A ladder of bounds on the lowest ¹A₁′, ³E₁′ and ¹E₁′ levels of H₇⁵⁺ (regular heptagon, R = 1.25 bohr)

Two electrons move in the continuum around fixed nuclei: H(1), H(2), H(3), H(4), H(5), H(6) and H(7) go round a regular heptagon of side R, where R = 1.25. In atomic units Ĥ = h₁ + h₂ + 1/r₁₂, with h = −∇²/2 − 1/r_H(1) − 1/r_H(2) − 1/r_H(3) − 1/r_H(4) − 1/r_H(5) − 1/r_H(6) − 1/r_H(7). Energies omit the nuclear repulsion, 7·1/1.25 + 7·1/2.252 + 7·1/2.809 ≈ 11.200. The point group is D7h, with H(1) at (1.44, 0, 0) and the others placed by symmetry. In each of the sectors ¹A₁′ (totally symmetric), ³E₁′ (transforming like x) and ¹E₁′, the levels are E₀ ≤ E₁ ≤ …, with each multiplet counted once. Enclose E₀.

Bounds are rounded outwards (lower ones and ρ down, upper ones up). Percentage gaps come from the printed numbers.

The simplest bound unites the centres. With the hydrogen-like g_A = −∇²/2 − 7/r_A, h = (1/7)g_H(1) + (1/7)g_H(2) + (1/7)g_H(3) + (1/7)g_H(4) + (1/7)g_H(5) + (1/7)g_H(6) + (1/7)g_H(7), so dropping the repulsion and filling each g's shells gives at least −49 for singlets (1s²) and −30.625 for triplets (1s 2s). The states of h below −1.72 are counted by the eigenvalues above 1 of its Birman–Schwinger kernel. Expanding that in 980 Sturmians, with a bound on the rest, shows that eigenvalue number 15 is at most 0.933, so there are only 14: 3×a₁′ + 2×e₁′ + e₂′ + a₂″ + e₁″ + e₃′. Gaussian orbitals |i⟩ approximate those, and a₂″ + 2×a₁′ + e₁″ + e₁′ + e₃′ more allow for correlation. Bounds on their residuals prove h ≥ Σ eᵢ|i⟩⟨i| − 1.72(1 − P), where P projects on all 23. These are the main ones used below, with their radius about the centre of charge and their e:

orbital | √⟨r²⟩ | e
1a₁′ | 1.38 | −4.139
1e₁′ | 1.63 | −3.539
1e₂′ | 1.91 | −2.701
2a₁′ | 2.1 | −2.352
3a₁′ | 2.5 | −1.960
2e₁′ | 3.0 | −1.813

¹A₁′ has 5·6/2 (a₁′⊗a₁′) + 3·4/2 (e₁′⊗e₁′) + 1·2/2 (e₂′⊗e₂′) + 2·3/2 (a₂″⊗a₂″) + 2·3/2 (e₁″⊗e₁″) + 2·3/2 (e₃′⊗e₃′) = 31 configurations. ³E₁′ has 5·3 (a₁′⊗e₁′) + 3·1 (e₁′⊗e₂′) + 1·2 (e₂′⊗e₃′) + 2·2 (a₂″⊗e₁″) + 2·1/2 (e₃′⊗e₃′) = 25 configurations. ¹E₁′ has 5·3 (a₁′⊗e₁′) + 3·1 (e₁′⊗e₂′) + 1·2 (e₂′⊗e₃′) + 2·2 (a₂″⊗e₁″) + 2·3/2 (e₃′⊗e₃′) = 27 configurations. Without repulsion a configuration has its bare energy, the sum of its e. A state with an electron outside P is only known to lie above −4.139 − 1.72 = −5.859, a ceiling on every bound from these orbitals. Bazley's projection restores part of the repulsion: by Cauchy–Schwarz, 1/r₁₂ is at least the operator that is (Q r₁₂ Q)⁻¹ on a set Q of configurations and 0 elsewhere, so that replacement lowers every level.

Alone in Q, a configuration is lifted by 1/⟨r₁₂⟩, which is less than its true ⟨1/r₁₂⟩, while the others stay at their bare energies. The lowest few are:

sector | configuration | bare | ⟨r₁₂⟩ | bare + 1/⟨r₁₂⟩ | ⟨1/r₁₂⟩
¹A₁′ | (1a₁′)² | −4.139 − 4.139 = −8.278 | 1.800 | −7.72 | 0.712
¹A₁′ | (1e₁′)² | −3.539 − 3.539 = −7.078 | 2.055 | −6.59 | 0.719
¹A₁′ | 1a₁′ 2a₁′ | −4.139 − 2.352 = −6.491 | 2.245 | −6.05 | 0.644
¹A₁′ | 1a₁′ 3a₁′ | −4.139 − 1.960 = −6.099 | 2.669 | −5.72 | 0.460
³E₁′ | 1a₁′ 1e₁′ | −4.139 − 3.539 = −7.678 | 2.368 | −7.26 | 0.473
³E₁′ | 1e₁′ 1e₂′ | −3.539 − 2.701 = −6.240 | 2.333 | −5.81 | 0.513
³E₁′ | 1a₁′ 2e₁′ | −4.139 − 1.813 = −5.952 | 3.094 | −5.63 | 0.385
³E₁′ | 1e₁′ 2a₁′ | −3.539 − 2.352 = −5.891 | 2.578 | −5.50 | 0.484
¹E₁′ | 1a₁′ 1e₁′ | −4.139 − 3.539 = −7.678 | 1.581 | −7.05 | 0.823
¹E₁′ | 1e₁′ 1e₂′ | −3.539 − 2.701 = −6.240 | 2.288 | −5.80 | 0.627
¹E₁′ | 1a₁′ 2e₁′ | −4.139 − 1.813 = −5.952 | 3.071 | −5.63 | 0.432
¹E₁′ | 1e₁′ 2a₁′ | −3.539 − 2.352 = −5.891 | 2.314 | −5.46 | 0.564

With Q made of all configurations of the lowest orbitals (32 s in all), each sector's first two levels are bounded as follows:

orbitals | size of Q in ¹A₁′ | E₀ ≥ | E₁ ≥ | size of Q in ³E₁′ | E₀ ≥ | E₁ ≥ | size of Q in ¹E₁′ | E₀ ≥ | E₁ ≥
1 | 1 | −7.723 | −7.078 | 0 | −7.678 | −6.240 | 0 | −7.678 | −6.240
3 | 2 | −7.696 | −6.524 | 1 | −7.256 | −6.240 | 1 | −7.046 | −6.240
5 | 3 | −7.693 | −6.494 | 2 | −7.248 | −5.952 | 2 | −7.016 | −5.952
6 | 4 | −7.690 | −6.493 | 2 | −7.248 | −5.952 | 2 | −7.016 | −5.952
9 | 7 | −7.673 | −6.485 | 4 | −7.236 | −5.952 | 4 | −7.013 | −5.952
14 | 13 | −7.669 | −6.468 | 10 | −7.231 | ceiling | 11 | −6.994 | ceiling
18 | 21 | −7.661 | −6.461 | 15 | −7.228 | ceiling | 16 | −6.991 | ceiling
23 | 31 | −7.657 | −6.450 | 25 | −7.225 | ceiling | 27 | −6.978 | ceiling

For a normalized ψ of K symmetrized correlated Gaussians, λ = ⟨Ĥ⟩ is an upper bound and r = (Ĥ − λ)ψ is the residual. If λ < ρ ≤ E₁, then (Ĥ − E₀)(Ĥ − ρ) ≥ 0, which gives Temple's E₀ ≥ λ − ‖r‖²/(ρ − λ). Even with half its kinetic energy, h is certified to stay above −4.9. So with T the electrons' kinetic energy and any s > 0, Ĥ + c ≥ (T + s)/2 for c = 9.8 + s/2. Dividing the product by Ĥ + c discounts the residual's short wavelengths, and gives the weighted bound E₀ ≥ λ − μ(ρ + c)/(ρ − λ) for a certified μ ≥ 2⟨r|(T + s)⁻¹|r⟩. Both norms are rounded up far enough to cover the rounding of λ.

¹A₁′ has ρ = −6.45, s = 1 and c = 10.3:

K | λ | ‖r‖² | μ | Temple's bound | weighted bound | seconds
1 | −7.559 | 1.55 | 0.184 | −8.96 | −8.198 | 0.2
2 | −7.607 | 1.11 | 0.0774 | −8.567 | −7.865 | 0.4
4 | −7.6307 | 0.753 | 0.0281 | −8.269 | −7.7224 | 0.9
8 | −7.6390 | 0.465 | 0.00706 | −8.031 | −7.6619 | 2.3
16 | −7.64133 | 0.193 | 0.00109 | −7.804 | −7.64486 | 6.4
32 | −7.641666 | 0.0891 | 0.000174 | −7.7165 | −7.642229 | 21
64 | −7.6417229 | 0.0363 | 1.44×10⁻⁵ | −7.6722 | −7.6417695 | 83

In the last row ρ − λ = 1.1917229, so the weighted bound subtracts 1.44×10⁻⁵·3.85/1.1917229 ≤ 0.0000466.

³E₁′ has ρ = −5.859, s = 2 and c = 10.8:

K | λ | ‖r‖² | μ | Temple's bound | weighted bound | seconds
1 | −7.123 | 1.71 | 0.180 | −8.48 | −7.827 | 0.2
2 | −7.178 | 1.32 | 0.0759 | −8.18 | −7.463 | 0.4
4 | −7.2052 | 0.841 | 0.0273 | −7.830 | −7.3055 | 0.9
8 | −7.2148 | 0.534 | 0.00863 | −7.609 | −7.2463 | 2.4
16 | −7.21771 | 0.258 | 0.00202 | −7.408 | −7.22506 | 7.0
32 | −7.21840 | 0.142 | 0.000324 | −7.323 | −7.21958 | 24
64 | −7.218520 | 0.0513 | 3.92×10⁻⁵ | −7.2563 | −7.218663 | 80

In the last row ρ − λ = 1.359520, so the weighted bound subtracts 3.92×10⁻⁵·4.941/1.359520 ≤ 0.000143.

¹E₁′ has ρ = −5.859, s = 2 and c = 10.8:

K | λ | ‖r‖² | μ | Temple's bound | weighted bound | seconds
1 | −6.828 | 1.78 | 0.203 | −8.67 | −7.864 | 0.2
2 | −6.889 | 1.36 | 0.0971 | −8.21 | −7.355 | 0.4
4 | −6.918 | 0.943 | 0.0459 | −7.809 | −7.133 | 1.0
8 | −6.9352 | 0.558 | 0.0121 | −7.454 | −6.9908 | 2.3
16 | −6.9393 | 0.334 | 0.00296 | −7.249 | −6.9529 | 7.2
32 | −6.94037 | 0.176 | 0.000607 | −7.104 | −6.94315 | 21
64 | −6.940576 | 0.0630 | 7.17×10⁻⁵ | −6.9989 | −6.940904 | 79

In the last row ρ − λ = 1.081576, so the weighted bound subtracts 7.17×10⁻⁵·4.941/1.081576 ≤ 0.000328.

Here are the lower bounds together. In brackets is each one's gap to the best upper bound, relative to the ionization energy (the ion's ground energy, from a separate trial function, less this level's upper bound: −4.139 + 7.641 = 3.502 for ¹A₁′, −4.139 + 7.218 = 3.079 for ³E₁′, −4.139 + 6.940 = 2.801 for ¹E₁′).

method | ¹A₁′ | ³E₁′ | ¹E₁′
united centres | −49 (1181%) | −30.625 (760%) | −49 (1502%)
bare | −8.278 (18%) | −7.678 (15%) | −7.678 (26%)
Bazley, one configuration | −7.723 (2.3%) | −7.256 (1.2%) | −7.046 (3.8%)
Bazley, 23 orbitals | −7.657 (0.44%) | −7.225 (0.21%) | −6.978 (1.3%)
Temple | −7.6722 (0.87%) | −7.2563 (1.2%) | −6.9989 (2.1%)
weighted | −7.6417695 (0.0013%) | −7.218663 (0.0046%) | −6.940904 (0.012%)
E₀ ∈ | [−7.6417695, −7.6417229] | [−7.218663, −7.218520] | [−6.940904, −6.940576]

³E₁′ − ¹A₁′ is in [0.4230599, 0.4232495], and the first row whose bound on ³E₁′ proves that order is "Bazley, one configuration". ¹E₁′ − ¹A₁′ is in [0.7008189, 0.7011935], and the first row whose bound on ¹E₁′ proves that order is "Bazley, one configuration". Adding 11.2 for the centres puts ¹A₁′ above 3.558, at least 4.558 above separated ground-state H + H + H⁺ + H⁺ + H⁺ + H⁺ + H⁺ (−1/2 − 1/2 = −1). Adding 11.2 for the centres puts ³E₁′ above 3.981, at least 4.981 above separated ground-state H + H + H⁺ + H⁺ + H⁺ + H⁺ + H⁺. The lowest triplet is ³E₁′, as the same methods give ³A₂′ ≥ −6.589, ³E₂′ ≥ −6.370, ³A₂″ ≥ −6.301 and at least −6.038 in every other sector. The last trial functions have these means, which are not bounds (Σ runs over the electrons, and equivalent centres are averaged):

state | kinetic energy | r₁₂ | 1/r₁₂ | Σ1/r_H(1)
¹A₁′ | 1.598 | 2.10 | 0.574 | 1.402
³E₁′ | 2.110 | 2.49 | 0.445 | 1.396
¹E₁′ | 2.033 | 1.88 | 0.661 | 1.376